Density-matrix bounds for H₂CCHCHPH as it twists about C1–C2, (6e, 6o)

The model geometry is planar Cs, with these bond lengths in Å: C1–C2 1.33; C2–C3 1.43; C3–P 1.68; C1–H1 1.08; C1–H2 1.08; C2–H3 1.08; C3–H4 1.08; P–H5 1.41. Angles: C3–C2–C1 124°, P–C3–C2 127°, H3–C2–C1 120°, H1–C1–C2 122°, H2–C1–C2 121°, H4–C3–C2 116°, H5–P–C3 97°. Dihedrals: P–C3–C2–C1 180°, C3–C2–C1–H1 180°, H5–P–C3–C2 0°. From there the two halves turn rigidly about C1–C2, until the dihedral H1–C1–C2–C3 is θ = 180°, 160°, 140°, 125°, 110°, 100° and 90°. At each point H is the Coulomb Hamiltonian of 6 electrons in the 6 natural orbitals of a singlet CASSCF/6-31G solution, with 16 inner orbitals kept full. This finite model is defined by its integrals in double precision, and its lower bounds say nothing about the continuum.

Orbitals at 180° (main atomic weights):
1: σ(C1–C2); C1 2p 38%, C2 2p 37%
2: π(C–C); C2 2p 45%, C1 2p 32%
3: π(C3–P); P 3p 49%, C3 2p 29%
4: π*(C3–P); P 3p 42%, C3 2p 33%
5: π*(C–C); C2 2p 46%, C1 2p 30%
6: σ*(C1–C2); C1 2p 27%, C2 2p 26%, C2 2s 23%

E(θ) is H's lowest singlet eigenvalue, in millihartree (mEh) from −457.089 hartree. The correlation energy will mean its depth below the restricted Hartree–Fock solution of H that is reached from Φ, the closed-shell determinant of these orbitals with most weight in that state. How do the lower bounds hold up along this path, and do MP2 or coupled cluster fall below them?

Energy bounds are rounded outwards (lower ones down, upper ones up), and MP2, CCSD and CCSD(T) energies towards E. The bounds' gaps, and the percentages that follow, come from the printed numbers.

⟨H⟩ is linear in the one- and two-electron density matrices (the moments), so its minimum under conditions that every state obeys is a lower bound, here certified in interval arithmetic. The minimizing moments are called the optimum. With annihilators a, occupations n = a†a and their total N, ⟨B†B⟩ ≥ 0 for any linear combination B of monomials aa (D), a†a† (Q) or a†a (G). For aaa (T1) or a†aa (T2), the three-electron terms cancel in ⟨B†B + BB†⟩ ≥ 0. The moments are spin-invariant, and obey the sum rules ⟨X(N − 6)⟩ = ⟨XS_z⟩ = 0 for X = 1 or a†a.

Full CI gives the trial state Ψ, which is numerically exact, so the gaps below are the lower bounds' own slack.
θ | natural occupations | weight of Φ | correlation energy | E ≤
180° | 1.98 1.93 1.85 0.16 0.07 0.02 | 0.88 | 87.1 | −87.581
160° | 1.98 1.93 1.84 0.16 0.07 0.02 | 0.88 | 87.7 | −79.676
140° | 1.98 1.92 1.82 0.18 0.07 0.02 | 0.87 | 89.9 | −56.615
125° | 1.98 1.91 1.77 0.23 0.08 0.02 | 0.84 | 93.9 | −31.018
110° | 1.99 1.90 1.61 0.39 0.10 0.01 | 0.75 | 104 | −2.664
100° | 1.99 1.89 1.35 0.65 0.11 0.01 | 0.63 | 122 | 12.159
90° | 1.99 1.88 1.00 1.00 0.12 0.01 | < 0.01 | 158 | 17.814
At 90°, Φ's low weight depends on the choice of orbitals: Ψ's leading configuration has two open shells, and mixing those gives a closed-shell determinant with at least half that configuration's weight.

Lower bounds, with each gap as a share of the correlation energy:
θ | DQ | DQG | DQG+T1 | DQG+T1+T2
180° | −234.4 (169%) | −92.70 (5.9%) | −88.398 (0.94%) | −87.683 (0.12%)
160° | −226.2 (167%) | −85.00 (6.1%) | −80.502 (0.94%) | −79.779 (0.12%)
140° | −202.5 (162%) | −62.64 (6.7%) | −57.478 (0.96%) | −56.721 (0.12%)
125° | −179.6 (158%) | −37.94 (7.4%) | −31.956 (1.0%) | −31.127 (0.12%)
110° | −169.2 (160%) | −10.40 (7.4%) | −3.787 (1.1%) | −2.767 (0.099%)
100° | −169.3 (149%) | 4.60 (6.2%) | 11.119 (0.85%) | 12.081 (0.064%)
90° | −168.4 (118%) | 11.20 (4.2%) | 17.203 (0.39%) | 17.762 (0.033%)
mean seconds | 0.06 | 0.1 | 0.2 | 1.4

Next is the DQG optimum, uncertified. An eigenvalue is the least value of a condition's mean square over B with coefficients of norm 1 (– if above −10⁻⁵).
θ | DQG gap | largest difference from Ψ's occupations | T1 eigenvalue | T2 eigenvalue | gap closed by T1
180° | 5.119 | 0.014 | −0.0075 | −0.011 | 84%
160° | 5.324 | 0.015 | −0.0074 | −0.011 | 84%
140° | 6.025 | 0.017 | −0.0072 | −0.011 | 86%
125° | 6.922 | 0.015 | −0.0073 | −0.011 | 86%
110° | 7.736 | 0.0047 | −0.0074 | −0.012 | 85%
100° | 7.559 | 0.019 | −0.0091 | −0.014 | 86%
90° | 6.614 | 0.0034 | −0.010 | −0.017 | 91%

At 180°, Ψ has the leading weights |222000⟩ 0.884, |220200⟩ 0.056, |211110⟩ 0.024 (digits are occupations of that point's natural orbitals, in order). The DQG optimum violates T1, for example on orbitals 2 [π(C–C)], 3 [π(C3–P)], 4 [π*(C3–P)] and 5 [π*(C–C)]. Take B₁ = a₅↑a₄↓a₂↑ and B₂ = a₄↓a₄↑a₃↑ (braces are anticommutators).
rounded mean of | Ψ | DQG
{B₁†, B₁} = n₂↑n₄↓n₅↑ + (1−n₂↑)(1−n₄↓)(1−n₅↑) = 1 − n₂↑ − n₄↓ − n₅↑ + n₂↑n₄↓ + n₂↑n₅↑ + n₄↓n₅↑ | 0.0189 | 0.0170
{B₂†, B₂} = n₃↑n₄↑n₄↓ + (1−n₃↑)(1−n₄↑)(1−n₄↓) | 0.0075 | 0.0041
{B₁†, B₂} = −[n₄↓ + (1−n₄↓)]a†₂↑a†₅↑a₄↑a₃↑ = −a†₂↑a†₅↑a₄↑a₃↑ | 0.0112 | 0.0109
In the last column the cross term's size exceeds the Cauchy–Schwarz limit √(0.0170×0.0041) = 0.0083. For B = B₁ − 2B₂, ⟨B†B + BB†⟩ = 0.0170 + 4×0.0041 − 4×0.0109 = −0.0102, against 0.0041 in Ψ. Alone, this 2×2 block gives E ≥ −92.57, closing 2.5% of the gap.

That optimum also violates T2, for example on orbitals 2 [π(C–C)], 3 [π(C3–P)] and 5 [π*(C–C)]. Take B₁ = a†₂↓a₅↑a₃↑ and B₂ = a†₃↓a₅↑a₂↑.
rounded mean of | Ψ | DQG
{B₁†, B₁} = (1−n₂↓)n₃↑n₅↑ + n₂↓(1−n₃↑)(1−n₅↑) = n₂↓ − n₂↓n₃↑ − n₂↓n₅↑ + n₃↑n₅↑ | 0.0689 | 0.0757
{B₂†, B₂} = n₂↑(1−n₃↓)n₅↑ + (1−n₂↑)n₃↓(1−n₅↑) | 0.0089 | 0.0035
{B₁†, B₂} = −[n₅↑ + (1−n₅↑)]a†₃↑a†₃↓a₂↓a₂↑ = −a†₃↑a†₃↓a₂↓a₂↑ | −0.0160 | −0.0221
In the last column the cross term's size exceeds the Cauchy–Schwarz limit √(0.0757×0.0035) = 0.0163. For B = B₁ + 3B₂, ⟨B†B + BB†⟩ = 0.0757 + 9×0.0035 − 6×0.0221 = −0.0254, against 0.0530 in Ψ. Alone, this 2×2 block gives E ≥ −92.63, closing 1.4% of the gap.

At 110°, where the DQG gap is largest in mEh, Ψ has the leading weights |222000⟩ 0.755, |220200⟩ 0.161, |211110⟩ 0.052. The DQG optimum violates T2, for example on orbitals 2 [π(C2–C3, C3–P)], 3, 4 [mixed] and 5 [π*(C2–C3, C3–P)]. Take B₁ = a†₄↓a₄↑a₃↑ and B₂ = a†₄↓a₅↑a₂↑.
rounded mean of | Ψ | DQG
{B₁†, B₁} = n₃↑n₄↑(1−n₄↓) + (1−n₃↑)(1−n₄↑)n₄↓ = n₄↓ + n₃↑n₄↑ − n₃↑n₄↓ − n₄↑n₄↓ | 0.0370 | 0.0294
{B₂†, B₂} = n₂↑(1−n₄↓)n₅↑ + (1−n₂↑)n₄↓(1−n₅↑) | 0.0027 | 0.0007
{B₁†, B₂} = [(1−n₄↓) + n₄↓]a†₃↑a†₄↑a₅↑a₂↑ = a†₃↑a†₄↑a₅↑a₂↑ | −0.0082 | −0.0115
In the last column the cross term's size exceeds the Cauchy–Schwarz limit √(0.0294×0.0007) = 0.0045. For B = B₁ + 2B₂, ⟨B†B + BB†⟩ = 0.0294 + 4×0.0007 − 4×0.0115 = −0.0138, against 0.0150 in Ψ. Alone, this 2×2 block gives E ≥ −10.20, closing 2.6% of the gap.

That optimum also violates T1, for example on orbitals 2 [π(C2–C3, C3–P)], 3, 4 [mixed] and 5 [π*(C2–C3, C3–P)]. Take B₁ = a₅↑a₄↓a₂↑ and B₂ = a₄↓a₄↑a₃↑.
rounded mean of | Ψ | DQG
{B₁†, B₁} = n₂↑n₄↓n₅↑ + (1−n₂↑)(1−n₄↓)(1−n₅↑) = 1 − n₂↑ − n₄↓ − n₅↑ + n₂↑n₄↓ + n₂↑n₅↑ + n₄↓n₅↑ | 0.0359 | 0.0262
{B₂†, B₂} = n₃↑n₄↑n₄↓ + (1−n₃↑)(1−n₄↑)(1−n₄↓) | 0.0025 | 0.0009
{B₁†, B₂} = −[n₄↓ + (1−n₄↓)]a†₂↑a†₅↑a₄↑a₃↑ = −a†₂↑a†₅↑a₄↑a₃↑ | 0.0082 | 0.0115
In the last column the cross term's size exceeds the Cauchy–Schwarz limit √(0.0262×0.0009) = 0.0049. For B = B₁ − 2B₂, ⟨B†B + BB†⟩ = 0.0262 + 4×0.0009 − 4×0.0115 = −0.0162, against 0.0131 in Ψ. Alone, this 2×2 block gives E ≥ −10.22, closing 2.3% of the gap.

At 90°, Ψ has the leading weights |221100⟩ 0.900, |211110⟩ 0.057, |201120⟩ 0.027. The DQG optimum violates T1, for example on orbitals 2 [π(C2–C3, C3–P)], 4 [nonbonding] and 5 [π*(C2–C3, C3–P)]. Take B₁ = a₅↓a₅↑a₄↑, B₂ = a₄↑a₂↓a₂↑ and B₃ = a₅↑a₄↓a₂↑.
rounded mean of | Ψ | DQG
{B₁†, B₁} = n₄↑n₅↑n₅↓ + (1−n₄↑)(1−n₅↑)(1−n₅↓) = 1 − n₄↑ − n₅↑ − n₅↓ + n₄↑n₅↑ + n₄↑n₅↓ + n₅↑n₅↓ | 0.470 | 0.483
{B₂†, B₂} = n₂↑n₂↓n₄↑ + (1−n₂↑)(1−n₂↓)(1−n₄↑) | 0.470 | 0.482
{B₃†, B₃} = n₂↑n₄↓n₅↑ + (1−n₂↑)(1−n₄↓)(1−n₅↑) | 0.039 | 0.023
{B₁†, B₂} = [n₄↑ + (1−n₄↑)]a†₅↑a†₅↓a₂↓a₂↑ = a†₅↑a†₅↓a₂↓a₂↑ | −0.159 | −0.192
{B₁†, B₃} = −[n₅↑ + (1−n₅↑)]a†₄↑a†₅↓a₄↓a₂↑ = −a†₄↑a†₅↓a₄↓a₂↑ | −0.110 | −0.100
{B₂†, B₃} = [n₂↑ + (1−n₂↑)]a†₂↓a†₄↑a₅↑a₄↓ = a†₂↓a†₄↑a₅↑a₄↓ | 0.110 | 0.100
For B = B₁ − B₂ + 6B₃, the last column gives ⟨B†B + BB†⟩ = 0.483 + 0.482 + 36×0.023 + 2×0.192 − 12×0.100 − 12×0.100 = −0.223, against 0.022 in Ψ. Alone, this 3×3 block, the better of two tried, gives E ≥ 12.47, closing 19% of the gap.

MP2, CCSD (iterated from the CISD amplitudes) and CCSD(T) are floating-point values for the same H, on the restricted Hartree–Fock solution that Φ relaxes to. A value below a lower bound is marked with the first rung that shows it. A ? means that the printed bounds do not decide. Unmarked values lie above E.
θ | HOMO–LUMO gap (hartree) | MP2 | CCSD | CCSD(T)
180° | 0.39 | −57.4 | −87.25 | −87.502
160° | 0.38 | −48.9 | −79.37 | −79.616
140° | 0.37 | −23.7 | −56.41 | −56.650 ?
125° | 0.34 | 6.3 | −31.101 ? | −31.31 < DQG+T1+T2
110° | 0.30 | 46.3 | −3.76 < DQG+T1+T2 | −3.94 < DQG+T1
100° | 0.27 | 79.4 | 9.4 < DQG+T1 | 9.1 < DQG+T1
90° | 0.22 | 116.8 | 12.2 < DQG+T1 | 11.1 < DQG
CCSD(T) is below this H's exact energy at 125°, 110°, 100° and 90°, at 90° by at least 17.762 − 11.1 = 6.662 mEh (4.2% of the correlation energy). CCSD is below this H's exact energy at 110°, 100° and 90°, at 90° by at least 17.762 − 12.2 = 5.562 mEh (3.5% of the correlation energy).

One point's lower bound and another's upper bound enclose E(90°) − E(180°), which the trial energies put at 105.395.
conditions | at least | at most | width over that
DQG | 11.20 − (−87.581) = 98.781 | 17.814 − (−92.70) = 110.514 | 11%
DQG+T1 | 17.203 − (−87.581) = 104.784 | 17.814 − (−88.398) = 106.212 | 1.4%
DQG+T1+T2 | 17.762 − (−87.581) = 105.343 | 17.814 − (−87.683) = 105.497 | 0.15%
DQG proves that 180° is the lowest of these points in this orbital space, whereas DQ cannot rule out 160°, 140°, 125°, 110°, 100° or 90°.